Sturmian bounds for H₇⁶⁺ as a piece of the square lattice

Nuclei 1–7, each of charge 1, are fixed in the xy plane at (0,0), (1,0), (1,1), (1,2), (2,2), (3,2) and (4,2), in units of 0.5. An electron in ℝ³, at distances r₁, …, r₇ from them, has H = −½Δ − 1/r₁ − … − 1/r₇ in atomic units. We enclose its ground energy E.

Bounds are rounded outwards (lower ones down, upper ones up), and the ratios Mv/v up for E's lower bound and down for its upper one. Gaps and percentages of −E come from the printed bounds.

The point group is Cs, and no two sites are equivalent. The table gives the distances Rᵢⱼ, the potential of the other charges Zⱼ, and ⟨H⟩ (rounded up) in each nucleus's own 1s orbital. Distances, overlaps and matrices are shown rounded, but used unrounded.
site | to 1 | to 2 | to 3 | to 4 | to 5 | to 6 | to 7 | Σ Zⱼ/Rᵢⱼ | 1s energy
1 | 0 | 0.5 | 0.707 | 1.12 | 1.41 | 1.80 | 2.24 | 6.02 | −4.46
2 | 0.5 | 0 | 0.5 | 1 | 1.12 | 1.41 | 1.80 | 7.16 | −4.83
3 | 0.707 | 0.5 | 0 | 0.5 | 0.707 | 1.12 | 1.58 | 8.36 | −5.20
4 | 1.12 | 1 | 0.5 | 0 | 0.5 | 1 | 1.5 | 7.56 | −5.02
5 | 1.41 | 1.12 | 0.707 | 0.5 | 0 | 0.5 | 1 | 8.02 | −5.14
6 | 1.80 | 1.41 | 1.12 | 1 | 0.5 | 0 | 0.5 | 7.16 | −4.83
7 | 2.24 | 1.80 | 1.58 | 1.5 | 1 | 0.5 | 0 | 5.30 | −4.21
Site 3 gives E ≤ −5.20, and merging all 7 units of charge gives E ≥ −24.5.

In the inner product of −½Δ + k²/2, k/rᵢ = Σₙ Pᵢₙ/n, where Pᵢₙ projects on the n² Sturmians of shell n about site i (hydrogen orbitals, all with exponent k). So H ≥ −k²/2 exactly when K = Σ ZᵢPᵢₙ/n is at most k (Birman–Schwinger). Past shell N, replacing 1/n by 1/(N+1) raises K and gives a lower bound on E, while replacing it by 0 gives an upper bound. As Σₙ Pᵢₙ = 1, either leaves a finite matrix.

For N = 1, K ≤ 3.5 + ½Σ ZᵢPᵢ₁, and that sum's nonzero eigenvalues are those of Mᵢⱼ = S(Rᵢⱼ)Zⱼ, with the overlap S(R) = (1+kR)e^(−kR). For a positive v, the top one lies between the least and greatest (Mv)ᵢ/vᵢ (Collatz–Wielandt). At k = 4.5, S(0.5) = 0.343, S(0.707) = 0.174, S(1) = 0.061, S(1.12) = 0.039, S(1.41) = 0.013, S(1.5) = 0.0091, S(1.58) = 0.0066, S(1.80) = 0.0027 and the rest are under 0.0005. Here are M and a v:
M | 1 | 2 | 3 | 4 | 5 | 6 | 7 | v | Mv/v
1 | 1 | 0.343 | 0.174 | 0.039 | 0.013 | 0.003 | <0.001 | 3 | 1.819
2 | 0.343 | 1 | 0.343 | 0.061 | 0.039 | 0.013 | 0.003 | 4 | 1.797
3 | 0.174 | 0.343 | 1 | 0.343 | 0.174 | 0.039 | 0.007 | 5 | 1.818
4 | 0.039 | 0.061 | 0.343 | 1 | 0.343 | 0.061 | 0.009 | 4 | 1.912
5 | 0.013 | 0.039 | 0.174 | 0.343 | 1 | 0.343 | 0.061 | 4 | 1.896
6 | 0.003 | 0.013 | 0.039 | 0.061 | 0.343 | 1 | 0.343 | 3 | 1.852
7 | <0.001 | 0.003 | 0.007 | 0.009 | 0.061 | 0.343 | 1 | 2 | 1.677
So K ≤ 3.5 + 1.912/2 ≤ 4.5, and E ≥ −10.125.
For the upper bound, K ≥ Σ ZᵢPᵢ₁. At k = 2.75, S(0.5) = 0.600, S(0.707) = 0.421, S(1) = 0.240, S(1.12) = 0.188, S(1.41) = 0.100, S(1.5) = 0.083, S(1.58) = 0.069, S(1.80) = 0.042 and S(2.24) = 0.015. Here are M and a v:
M | 1 | 2 | 3 | 4 | 5 | 6 | 7 | v | Mv/v
1 | 1 | 0.600 | 0.421 | 0.188 | 0.100 | 0.042 | 0.015 | 5 | 2.849
2 | 0.600 | 1 | 0.600 | 0.240 | 0.188 | 0.100 | 0.042 | 6 | 2.904
3 | 0.421 | 0.600 | 1 | 0.600 | 0.421 | 0.188 | 0.069 | 8 | 2.751
4 | 0.188 | 0.240 | 0.600 | 1 | 0.600 | 0.240 | 0.083 | 7 | 2.833
5 | 0.100 | 0.188 | 0.421 | 0.600 | 1 | 0.600 | 0.240 | 7 | 2.846
6 | 0.042 | 0.100 | 0.188 | 0.240 | 0.600 | 1 | 0.600 | 5 | 2.999
7 | 0.015 | 0.042 | 0.069 | 0.083 | 0.240 | 0.600 | 1 | 3 | 3.047
So K reaches 2.751 ≥ 2.75, and E ≤ −3.78125.

More shells, with k tuned, give these bounds in interval arithmetic. Only functions invariant under Cs are needed, as the ground state is positive.
N | functions | tail 7/(N+1) | lower | upper | gap/(−E) | time
1 | 7 | 7/2 | −9.84 | −3.93 | 80% | 30 ms
2 | 28 | 7/3 | −7.91 | −5.82 | 28% | 20 ms
3 | 70 | 7/4 | −7.55 | −6.83 | 9.7% | 30 ms
4 | 140 | 7/5 | −7.47 | −7.22 | 3.4% | 40 ms
6 | 392 | 1 | −7.429 | −7.380 | 0.66% | 0.1 s
8 | 840 | 7/9 | −7.422 | −7.405 | 0.23% | 0.9 s
10 | 1540 | 7/11 | −7.4192 | −7.4115 | 0.10% | 2.5 s
From N = 6 to 10 the gap falls like N^−3.6. The upper bound passes site 3's −5.20 by N = 2. An uncertified Ritz calculation in 337 Gaussians gives −7.4164.

A cut only misprices the weight beyond it. Here, uncertified, are the N = 10 trial state's weights ⟨Pᵢₙ⟩ in percent, the Gaussians' ⟨1/rᵢ⟩ = −∂E/∂Zᵢ, and the same derivative of the N = 2 lower bound.
site | n=1 | 2 | 3 | 4 | 5 | 6 | n>6 | ⟨1/rᵢ⟩ | at N=2
1 | 10.8 | 29.0 | 32.5 | 17.3 | 5.7 | 2.1 | 2.6 | 1.09 | 1.36
2 | 23.4 | 37.8 | 26.0 | 8.6 | 2.1 | 0.9 | 1.2 | 1.38 | 1.64
3 | 52.9 | 34.4 | 9.8 | 1.6 | 0.6 | 0.3 | 0.4 | 1.90 | 2.14
4 | 40.4 | 44.5 | 11.5 | 2.0 | 0.8 | 0.3 | 0.5 | 1.73 | 1.91
5 | 43.3 | 37.6 | 14.2 | 3.1 | 0.8 | 0.4 | 0.6 | 1.75 | 1.89
6 | 17.9 | 31.8 | 30.7 | 12.8 | 3.5 | 1.5 | 1.8 | 1.24 | 1.41
7 | 3.5 | 14.3 | 28.4 | 28.5 | 14.4 | 5.0 | 5.9 | 0.813 | 1.09
So ⟨−½Δ⟩ ≈ −7.416 + 1.09 + 1.38 + 1.90 + 1.73 + 1.75 + 1.24 + 0.813 ≈ 2.5. Cutting only some sites from 8 shells to 2 drops the lower bound from −7.422 to −7.605 for {7} (2.5% of −E), −7.513 for {1} (1.2%), −7.485 for {6} (0.85%), −7.463 for {2} (0.55%), −7.439 for {5} (0.23%), −7.435 for {4} (0.18%) and −7.432 for {3} (0.13%).

Multiplying every length by t, at N = 8, with the nuclear repulsion U ≥ 24.78/t:
t | E | gap/(−E) | E + U at least
0.25 | [−15.8188, −15.8091] | 0.061% | 83.3
0.5 | [−11.330, −11.317] | 0.11% | 38.2
0.75 | [−8.929, −8.914] | 0.17% | 24.1
1 | [−7.422, −7.405] | 0.23% | 17.3
1.25 | [−6.381, −6.361] | 0.31% | 13.4
1.5 | [−5.615, −5.592] | 0.41% | 10.9
2 | [−4.558, −4.527] | 0.68% | 7.83
E rises with t (Lieb–Simon), so each row's lower bound holds out to the next, starting from −24.5 at t = 0. That keeps E + U above hydrogen's −0.5 for all t ≤ 2.